Diffusion coefficient of an exclusion process whose hops depend on four neighbours

Each site of an infinite chain is empty (0) or holds a particle (1). Strings of adjacent sites change at these rates:
001000 ⇌ 000100: 1 both ways
001001 ⇌ 000101: 1 both ways
001010 ⇌ 000110: 1 both ways
001011 ⇌ 000111: 1 both ways
011000 ⇌ 010100: 1 both ways
011001 ⇌ 010101: 1 both ways
011010 ⇌ 010110: 1 both ways
011011 ⇌ 010111: 1 both ways
101000 ⇌ 100100: 1 both ways
101001 ⇌ 100101: 1 both ways
101010 ⇌ 100110: 1 both ways
101011 ⇌ 100111: 1 both ways
111000 ⇌ 110100: 1 both ways
111001 ⇌ 110101: 1 both ways
111010 ⇌ 110110: 1 both ways
111011 ⇌ 110111: 5 both ways
In equilibrium the sites are independent, and 0, 1 have probabilities 2/3, 1/3. Particles are conserved, so there is no gap: if nothing else is conserved, hydrodynamics predicts that a wave of small wave number k relaxes at the rate Dk². Bound the Green–Kubo coefficient D.

Bounds are rounded outwards (lower ones down, upper ones up). Percentages come from the printed bounds, and the one after “at least” is rounded down.

The density is 1/3, and the particle number's variance per site is χ = 2/9. By the Varadhan–Spohn formula, Dχ is the infimum of ΣPc(d + δG)². The sum is over the forward moves, of probability P, rate c and particle displacement d, and δG is the change in any weighted count G of local patterns. G = 0 gives Dχ ≤ (32/729) + (16/729) + (16/729) + (8/729) + (16/729) + (8/729) + (8/729) + (4/729) + (16/729) + (8/729) + (8/729) + (4/729) + (8/729) + (4/729) + (4/729) + (2/729)(5) = 170/729, so D ≤ 85/81.

Upper bounds. Let N count a pattern, with * for any site. Scaling one count optimally removes b²/A, where b = ΣPc·d·δG and A = ΣPc·δG². For G = N(1*111) − N(111*1), the flux Pc, in units of 1/59049, splits by (d, δG) as (1, −1): 1040, (1, 0): 11282, (1, 1): 1280, (1, 2): 168. The distinct gains from a pattern of up to 5 sites that contains no 0, alone or less its mirror image:
G | b | A | D ≤
N(1**11) | 32/6561 | 0.08332 | 1.049
N(1*111) | 32/6561 | 560/19683 | 1.046
N(1**11) − N(11**1) | 64/6561 | 0.1019 | 1.046
N(1*111) − N(111*1) | 64/6561 | 0.05067 | 1.041
Together, N(1*111) − N(111*1) and N(1*11) − N(11*1) have A = [[2992,1728], [1728,6480]]/59049 and b = (64/6561, 0). The weights −A⁻¹b = (−180/791, 48/791) remove b·A⁻¹b, and give D ≤ 1.040.

Lower bounds. Take other reversible rates a, of either sign, on the same moves, such that forward minus backward rates in a window equal h(window less its last site) − h(window less its first). Then ΣPa·δG = 0 for every G, and Cauchy–Schwarz gives Dχ ≥ (ΣPad)²/Σ(Pa²/c).
With each rule padded to 6 sites, take a = 1 for 001000→000100, 1 for 001001→000101, 1 for 001010→000110, 1 for 001011→000111, 1 for 011000→010100, 1 for 011001→010101, 1 for 011010→010110, 1 for 011011→010111, 1 for 101000→100100, 1 for 101001→100101, 1 for 101010→100110, 1 for 101011→100111, 1 for 111000→110100, 1 for 111001→110101, 1 for 111010→110110, 1 for 111011→110111. Then h = [**1**], where brackets test a pattern. So Dχ ≥ (2/9)²/(802/3645), and D ≥ 405/401.

Optimizing over all patterns, or all such rates, within a window:
sites | independent choices of a | D ≥ | D ≤ | seconds
2 | – | – | 1.050 | 0.01
3 | – | – | 1.050 | <0.01
4 | – | – | 1.050 | <0.01
5 | – | – | 1.040 | 0.01
6 | 4 | 1.012 | 1.0258 | 0.05
7 | – | – | 1.0241 | 0.2
8 | 10 | 1.0146 | 1.0236 | 0.7
10 | 32 | 1.0175 | – | 1

So 1.0175 ≤ D ≤ 1.0236, a width of 0.60% of the upper bound. The uncorrelated estimate G = 0 is too high by at least 2.5%. With the same rates at other densities (a on 8 sites, G on 7):
density | bound from G = 0 | D ≥ | D ≤
1/19 | 1.001 | 1.000 | 1.001
1/7 | 1.002 | 1.000 | 1.001
3/5 | 1.519 | 1.257 | 1.367
9/11 | 2.793 | 2.447 | 2.639